A moment hierarchy for spins 1/2 on a rhombicosidodecahedron

All 60 sites have spin s = 1/2. H = Σ J Sᵢ·Sⱼ over 120 bonds:
J = 1 on the path 1–2–…–60, 1–3, 1–48, 1–60, 2–5, 2–46, 3–59, 4–6, 4–18, 5–8, 6–17, 7–9, 7–11, 8–45, 9–44, 10–12, 10–38, 11–14, 12–37, 13–15, 13–35, 14–17, 15–34, 16–18, 16–20, 19–21, 19–59, 20–23, 21–58, 22–24, 22–26, 23–34, 24–33, 25–27, 25–29, 26–57, 27–55, 28–30, 28–53, 29–32, 30–52, 31–36, 31–39, 32–36, 33–35, 37–39, 38–41, 40–42, 40–52, 41–44, 42–51, 43–45, 43–47, 46–48, 47–50, 49–54, 49–56, 50–54, 51–53, 55–57, 56–60, 58–60
It has 1.2×10¹⁸ states and 120 site symmetries. Enclose its ground-state energy E₀.

Bounds are rounded outwards (lower ones down, upper ones up), and μ is rounded up. Gaps and percentages come from the printed bounds.

Luttinger–Tisza. The matrix J has det(x − J) = x⁶(x + 1)⁴(x − 1)⁴(x − 4)(x² − 5)⁴(x² + 3x + 1)⁸(x² − 5x + 5)³(x³ − x² − 7x + 4)⁵. Its lowest eigenvalue is about −2.6180 (8-fold), so J + μ ⪰ 0 for μ = 2.619. Then H + ½Σ μSᵢ² is a sum of squares, and E₀ ≥ −½Σ μ s(s+1) = −½(60×2.619×0.75) ≥ −58.928. With s² instead, unentangled states have ⟨H⟩ ≥ −19.643.

Or split H into solvable pieces and their symmetry images, and add up the minima. S(A) sums the spins on the sites A:
  0.5 S₁·S(2,3,48,60) ≥ −0.5×(1/2)×(2 + 1) = −0.75 [60 images]
Pairs in several pieces get their full J: 2×0.5 = 1 on 1–2, 1–48 (and pairs equivalent by symmetry). So E₀ ≥ −60×0.75 = −45. Luttinger–Tisza's optimum would make 0.5 S₁·S(2,3,48,60) ≈ −0.98, below its minimum.

Singlets on 1–48, 2–46, 3–4, 5–6, 7–9, 8–45, 10–38, 11–12, 13–35, 14–17, 15–34, 16–18, 19–59, 20–23, 21–58, 22–24, 25–29, 26–57, 27–55, 28–30, 31–39, 32–33, 36–37, 40–52, 41–44, 42–51, 43–47, 49–50, 53–54, 56–60 give E₀ ≤ −30×0.75 = −22.5.

Matrix-product states of spin 0 keeping 10, 30, 100 and 300 multiplets (230 s) certify E₀ ≤ −28.923, −29.688, −30.239 and −30.523. From below, minimize ⟨H⟩ over moments that obey ⟨O†O⟩ ≥ 0 for O in a growing span of operators, and two commutator conditions that any ground state meets. Quadratics are Sᵢ·Sⱼ, Sᵢ×Sⱼ and the symmetric traceless tensors SᵢᵃSⱼᵇ. Gaps are relative to the best trial energy, −30.523:
  the identity and the 60 spins, which is Luttinger–Tisza with the best μ (23 moments, <0.1 s): E₀ ≥ −58.906, gap 93%
  + quadratics on the 120 bonds (242 moments, 0.6 s): E₀ ≥ −36.356, gap 19%
  + quadratics on 360 pairs within distance 2 (1594 moments, 19 s): E₀ ≥ −35.356, gap 16%
  + ⟨[H, Sᵢ·Sⱼ×Sₖ]⟩ = 0 on connected sites (1594 moments, 12 s): E₀ ≥ −35.346, gap 16%
  + ⟨[O†, [H, O]]⟩ ≥ 0 on bonds (1594 moments, 15 s): E₀ ≥ −34.596, gap 13%
So −0.5766 ≤ E₀/60 ≤ −0.5087. Entanglement gains at least −19.643 + 30.523 = 10.88, and the enclosure's width, 4.073, is 37% of that.

The quadratics gain 23.55 in reaching −35.356. That bound falls to −35.902 (2% of the gain lost) without Sᵢ·Sⱼ, falls to −36.406 (4% of the gain lost) without Sᵢ×Sⱼ and falls to −35.383 (under 1% of the gain lost) without the tensors.

Uncertified mean ⟨Sᵢ·Sⱼ⟩ in the last relaxation (trial state in brackets), for 810 of the 1770 pairs:
  distance 1: −0.211 (−0.193) on 60 pairs like 1–2, −0.365 (−0.316) on 60 pairs like 1–48
  distance 2: 0.088 (0.060) on 120 pairs like 1–4, 0.109 (0.085) on 60 pairs like 1–46, 0.068 (0.061) on 60 pairs like 1–49
  distance 3: −0.160 (−0.079) on 30 pairs like 1–6, −0.021 (−0.022) on 120 pairs like 1–8
  distance 4: 0.116 (0.041) on 120 pairs like 1–7
  distance 5: 0.033 (0.004) on 120 pairs like 1–10
  distance 6: 0.008 (0.007) on 60 pairs like 1–12
The pieces' gap of 47% arises as the trial state's unrounded correlations give 0.5 S₁·S(2,3,48,60) ≈ −0.51 against −0.75.

With ⟨H⟩ at most the trial energy, quadratics and commutators certify that in any ground state ⟨Sᵢ·Sⱼ⟩, averaged over the 60 pairs like 1–2, is in [−0.25, −0.119], out of [−0.75, 0.25]. Likewise S(S+1) ≤ 102.5, so the total spin is at most 9.